Exactly solvable pieces for the spin-1/2 Heisenberg model on a bond-depleted checkerboard lattice, J = (1, 1, 1, 1)

Spins 1/2 sit on an infinite checkerboard lattice with 1/3 of its bonds removed. Its 2D cell has eight sites (A1 to A4, B1 to B4), and B4(−1,0) is B4 shifted by (−1,0) cells. Each cell's 16 bonds form four symmetry classes:
class 1, J₁ = 1: A1–B4(−1,0), A2–B2(0,1), A3–B3(1,0), A4–B1(0,−1) (making dimers)
class 2, J₂ = 1: A1–A2, A1–A4, A2–A3, A3–A4 (making squares)
class 3, J₃ = 1: A1–B3, A2–B1, A3–B4, A4–B2 (making dimers)
class 4, J₄ = 1: A1–B1, A2–B4, A3–B2, A4–B3 (making dimers)
H = Σ J Sᵢ·Sⱼ counts each bond once, with ħ = 1. Bound the ground-state energy per site, e.

Let cₖ be the mean of ⟨S·S⟩ over class k. The classes have 1/2, 1/2, 1/2 and 1/2 bonds per site, so e = (1/2)c₁ + (1/2)c₂ + (1/2)c₃ + (1/2)c₄. An operator inequality on a small piece, averaged over its symmetry copies, constrains c₁, c₂, c₃ and c₄ in any state. Minimizing e under such constraints gives a lower bound. A piece's sites are numbered as listed, and a sum of spins shares its letter with its quantum number.

Single bonds allow −3/4 ≤ c₁, c₂, c₃, c₄ ≤ 1/4, so e ≥ −3/2, with the optimum c = (−3/4, −3/4, −3/4, −3/4).

Stars.
(a) On the four-arm star {A1, A2, B1, B3, B4(−1,0)}, K = S₂+S₃+S₄+S₅ and T = S₁+K give S₁·K = (1/2)T(T+1) − (1/2)K(K+1) − 3/8, with minimum −3/2 at (K, T) = (2, 3/2) (next −1 at (1, 1/2), then 0 at (0, 1/2)). Its bonds 1–5 (class 1), 1–2 (class 2), 1–4 (class 3) and 1–3 (class 4) give c₁ + c₂ + c₃ + c₄ ≥ −3/2, which the last optimum's −3 violates.
By (a), e = (1/2)(c₁ + c₂ + c₃ + c₄) ≥ −3/4, now at c = (−3/4, −1/4, −1/4, −1/4).

Simplices gain nothing, as c = (−3/4, −1/4, −1/4, −1/4) still satisfies the one inequality kept for these pieces: c₂ + c₃ + c₄ ≥ −3/4, from equal weights on the triangle {A1, A2, B1}.

Complete multipartite pieces gain nothing, as c = (−3/4, −1/4, −1/4, −1/4) still satisfies both inequalities kept for these pieces: 4c₂ ≥ −2, from equal weights on the square {A1, A3, A2, A4} (opposite corners first); and 2c₁ + 2c₃ ≥ −2, from equal weights on the square {A1, A3(−1,0), B3, B4(−1,0)} (opposite corners first).

Pieces with weighted inner bonds.
(b) On the tailed triangle {A1, B4(−1,0), A2, B1}, K = S₃+S₄, L = S₂+K and T = S₁+L give 2S₁·L + S₃·S₄ = T(T+1) − L(L+1) + (1/2)K(K+1) − 3/2, with minimum −9/4 at (K, L, T) = (0, 1/2, 0) and (1, 3/2, 1) (next −5/4 at (1, 1/2, 0)). Its bonds 1–2 (class 1), 1–3 (class 2), 3–4 (class 3) and 1–4 (class 4), counted with their weights, give 2c₁ + 2c₂ + c₃ + 2c₄ ≥ −9/4, which the last optimum's −11/4 violates.
(c) The tailed triangle {A1, B4(−1,0), A4, B3} has the levels of (b). Its bonds 1–2 (class 1), 1–3 (class 2), 1–4 (class 3) and 3–4 (class 4), counted with their weights, give 2c₁ + 2c₂ + 2c₃ + c₄ ≥ −9/4, which the last optimum's −11/4 violates.
(d) The tailed triangle {B1, A4(0,1), A1, A2} has the levels of (b). Its bonds 1–2 (class 1), 3–4 (class 2), 1–4 (class 3) and 1–3 (class 4), counted with their weights, give 2c₁ + c₂ + 2c₃ + 2c₄ ≥ −9/4, which the last optimum's −11/4 violates.
(e) On the 6-site piece {A1, B4(−1,0), A2, B1, A4, B3}, K = S₃+S₄, L = S₅+S₆, M = S₂+K+L and T = S₁+M give 2S₁·M + S₅·S₆ + S₃·S₄ = T(T+1) − M(M+1) + (1/2)L(L+1) + (1/2)K(K+1) − 9/4, with minimum −3 at (K, L, M, T) = (0, 0, 1/2, 0), (0, 1, 3/2, 1) and (1, 1, 5/2, 2) (next −2 at (0, 1, 1/2, 0) and (1, 1, 3/2, 1)), up to swapping like groups of sites. Its bonds 1–2 (class 1), 1–3, 1–5 (class 2), 1–6, 3–4 (class 3) and 1–4, 5–6 (class 4), counted with their weights, give 2c₁ + 4c₂ + 3c₃ + 3c₄ ≥ −3, which the last optimum's −4 violates.
By (b), (c), (d) and (e), e = (1/20)(2c₁ + 2c₂ + c₃ + 2c₄) + (1/20)(2c₁ + 2c₂ + 2c₃ + c₄) + (1/10)(2c₁ + c₂ + 2c₃ + 2c₄) + (1/20)(2c₁ + 4c₂ + 3c₃ + 3c₄) ≥ −9/80 − 9/80 − 9/40 − 3/20 = −3/5, now at c = (−3/4, −3/20, −3/20, −3/20).

Trial states give upper bounds.
Point the spins in a plane, with A1 at 0°, A2 at 120°, A3 at 0°, A4 at 240°, B1 at 240°, B2 at 120°, B3 at 120°, B4 at 240°, and turn them by 60° and 180° per cell along the two axes. Then c₁ = (1/4)cos 180°, c₂ = (1/4)cos 120°, c₃ = (1/4)cos 120° and c₄ = (1/4)cos 120°, so e ≤ −5/16 = −0.3125.
Or isolate the squares {A1, A3(−1,0), B3, B4(−1,0)} and {A2, A4(0,1), B1, B2(0,1)}, repeated in every cell. Rotation-averaged ground states make all other bonds vanish. On {A1, A3(−1,0), B3, B4(−1,0)}, K = S₁+S₂, L = S₃+S₄ and T = K+L give K·L = (1/2)T(T+1) − (1/2)L(L+1) − (1/2)K(K+1), with minimum −2 at (K, L, T) = (1, 1, 0). So e ≤ (−2 × 2)/8 = −1/2 = −0.5.

Each row keeps the pieces above it, except in the last column. Gaps run from the exact fractions above to the −1/2 of the product of pieces, relative to its magnitude.
pieces added | inequalities kept for these pieces (the strongest for each left side) | e ≥ | gap | e ≥ from these and single bonds
single bonds | 8 | −1.5000 | 200% | −1.5000
stars | 19 | −0.7500 | 50% | −0.7500
simplices | 1 | −0.7500 | 50% | −0.7500
complete multipartite pieces | 2 | −0.7500 | 50% | −1.1250
pieces with weighted inner bonds | 38 | −0.6000 | 20% | −0.6000
The last column also rests on:
  for simplices, e = (1/2)c₁ + (1/2)(c₂ + c₃ + c₄) ≥ −3/8 − 3/8 = −3/4
  for complete multipartite pieces, e = (1/2)c₄ + (1/8)(4c₂) + (1/4)(2c₁ + 2c₃) ≥ −3/8 − 1/4 − 1/2 = −9/8
Of the inequalities kept in all rows together, 52 aren't printed above, as no bound in the table needs them.

So −0.6000 ≤ e ≤ −0.5000.

Varying J₄ alone also uses:
  2c₁ + 2c₂ + 2c₃ + 3c₄ ≥ −11/4, from weights 2 (1–2, 1–3, 1–4, 1–5) and 1 (4–5) on the 5-site piece {A1, B1, B4(−1,0), A4, B3}
The bound is then a broken line:
J₄ | optimal c | e ≥
0 to 1/2 | (−3/4, −1/4, −1/4, 1/4) | −5/8 + (1/8)J₄
1/2 to 9/8 | (−3/4, −3/20, −3/20, −3/20) | −21/40 − (3/40)J₄
9/8 to 3/2 | (−7/12, −1/12, −1/12, −5/12) | −3/8 − (5/24)J₄
3/2 to 2 | (−1/4, 1/4, −1/4, −3/4) | −1/8 − (3/8)J₄